Critical couplings of the finite-range well r³(1 − r²), from Birman–Schwinger traces

In the continuum in three dimensions, H = −∇² − g v(r) (ħ = 1, mass ½), with v(r) = r³(1 − r²) for r < 1 and v = 0 beyond. Bound states with ℓ = 0 appear at couplings g₁ < g₂ < …. Bound the first two from the sums Tₙ = Σⱼ gⱼ⁻ⁿ, then repeat for ℓ = 1 and for ℓ = 2.

Bounds are rounded outwards (lower ones down, upper ones up). Percentages come from the printed numbers.

At zero energy the radial function is f, with f″ + 2f′/r = −g v f and f(0) = 1. It joins 1/r at r = 1 when the Jost function D(g) = f(1) + f′(1) vanishes. In f = Σ(−g)ⁿfₙ, with f₀ = 1, the step from v fₙ to fₙ₊₁ turns r^p into r^(p+2)/((p + 2)(p + 3)). With D = Σ(−g)ⁿdₙ, so that dₙ₊₁ = ∫₀¹ r v fₙ dr:

v f₀ = r³ − r⁵
f₁ = r⁵/30 − r⁷/56
d₁ = 1/5 − 1/7 = 2/35 ≈ 0.05714286
v f₁ = r⁸/30 − 43r¹⁰/840 + r¹²/56
f₂ = r¹⁰/3300 − 43r¹²/131040 + r¹⁴/11760
d₂ = 1/300 − 43/10080 + 1/784 = 121/352800 ≈ 0.0003429705
d₃ ≈ 7.710920×10⁻⁷, d₄ ≈ 9.054202×10⁻¹⁰

Decimals are shown rounded, and later steps use unrounded values. D is the determinant Π(1 − g/gⱼ) of a positive kernel, so T₁ = d₁, T₂ = d₁T₁ − 2d₂, and so on by Newton's identities:

T₂ = 4/1225 − 121/176400 = 13/5040 ≈ 0.0025793651
T₃ = 13/88200 − 121/6174000 + 219893/95056962000 = 631/4849845 ≈ 0.00013010725
T₄ ≈ 7.43470005×10⁻⁶ − 8.8464619×10⁻⁷ + 4.406240×10⁻⁸ − 3.62168×10⁻⁹ ≈ 6.5904946×10⁻⁶

Positivity means Tₙ^(−1/n) < g₁ < Tₙ₋₁/Tₙ. By Bonferroni's inequalities, the first zero of D cut off at order n is a lower bound for odd n and an upper one for even n. A validated node count gives 19.7365998 < g₁ < 19.7366000, and brackets give each printed bound's relative error, from the middle of that interval.

n | Tₙ^(−1/n) | Tₙ₋₁/Tₙ | zero at order n
1 | 17.5 (11%) | none | 17.5 (11%)
2 | 19.689 (0.24%) | 22.2 (12%) | 19.87 (0.68%)
3 | 19.7348 (0.0091%) | 19.825 (0.45%) | 19.7335 (0.016%)
4 | 19.736516 (0.00043%) | 19.7417 (0.026%) | 19.736644 (0.00022%)

Four traces also define a 2×2 Ritz problem, (T₁ − gT₂)(T₃ − gT₄) = (T₂ − gT₃)², or g² − 574.3493g + 10947.23 = 0. Its roots G₁ ≈ 19.7386 and G₂ ≈ 554.61 give g₁ ≤ 19.7386, 2.5 times closer than T₃/T₄, and g₂ ≤ 555. Taking G₂⁻⁴ ≈ 1.06×10⁻¹¹ out of T₄ raises that trace's bound from 19.736516 to g₁ ≥ 19.736524, which removes 9.5% of its error. Taking G₁⁻² ≈ 0.0025667 out of T₂ gives g₂ ≥ 280, which is 9.3% below the node count's g₂ ≈ 308.70.

For ℓ = 1, the divisor is (p + 2)(p + 5) and D = f(1) + f′(1)/3:
v f₀ = r³ − r⁵
f₁ = r⁵/40 − r⁷/70
d₁ = 1/15 − 1/21 = 2/105 ≈ 0.01904762
v f₁ = r⁸/40 − 11r¹⁰/280 + r¹²/70
f₂ = r¹⁰/5200 − 11r¹²/50400 + r¹⁴/16660
d₂ = 1/1200 − 11/10080 + 1/2940 = 29/352800 ≈ 0.00008219955
d₃ = 11867/77773878000, d₄ ≈ 1.566989×10⁻¹⁰
T₂ = 4/11025 − 29/176400 = 1/5040 ≈ 0.0001984127
T₃ = 1/264600 − 29/18522000 + 11867/25924626000 = 53/19840275 ≈ 2.671334×10⁻⁶
T₄ ≈ 5.088255×10⁻⁸ − 1.630943×10⁻⁸ + 2.906350×10⁻⁹ − 6.267956×10⁻¹⁰ ≈ 3.685267×10⁻⁸
Then g² − 976.7976g + 65421.03 = 0, so 72.175 ≤ g₁ ≤ 72.34 and, from T₂, 370 ≤ g₂ ≤ 905.

For ℓ = 2, the divisor is (p + 2)(p + 7) and D = f(1) + f′(1)/5:
v f₀ = r³ − r⁵
f₁ = r⁵/50 − r⁷/84
d₁ = 1/25 − 1/35 = 2/175 ≈ 0.01142857
v f₁ = r⁸/50 − 67r¹⁰/2100 + r¹²/84
f₂ = r¹⁰/7500 − 67r¹²/428400 + r¹⁴/22344
d₂ = 1/2500 − 67/126000 + 1/5880 = 169/4410000 ≈ 0.00003832200
d₃ ≈ 6.033812×10⁻⁸, d₄ ≈ 5.489537×10⁻¹¹
T₂ = 4/30625 − 169/2205000 = 17/315000 ≈ 0.00005396825
T₃ = 17/27562500 − 169/385875000 + 2429089/13419317625000 = 4106/11410984375 ≈ 3.598287×10⁻⁷
T₄ ≈ 4.112328×10⁻⁹ − 2.068171×10⁻⁹ + 6.895785×10⁻¹⁰ − 2.195815×10⁻¹⁰ ≈ 2.514154×10⁻⁹
Then g² − 1500.349g + 193266.0 = 0, so 141.22 ≤ g₁ ≤ 142.32 and, from T₂, 466 ≤ g₂ ≤ 1359.

In these two cases node counts give g₁ ≈ 72.188 and 141.36, and g₂ ≈ 434.36 and 575.64, so g₂/g₁ goes from 15.6 to 6.02 and 4.07. Bargmann's 1/T₁ now falls short of g₁ by 27% and 38%, and T₂^(−1/2) by 1.7% and 3.7%. Since 142.32 < 280, the first ℓ = 2 level binds before the second ℓ = 0 level.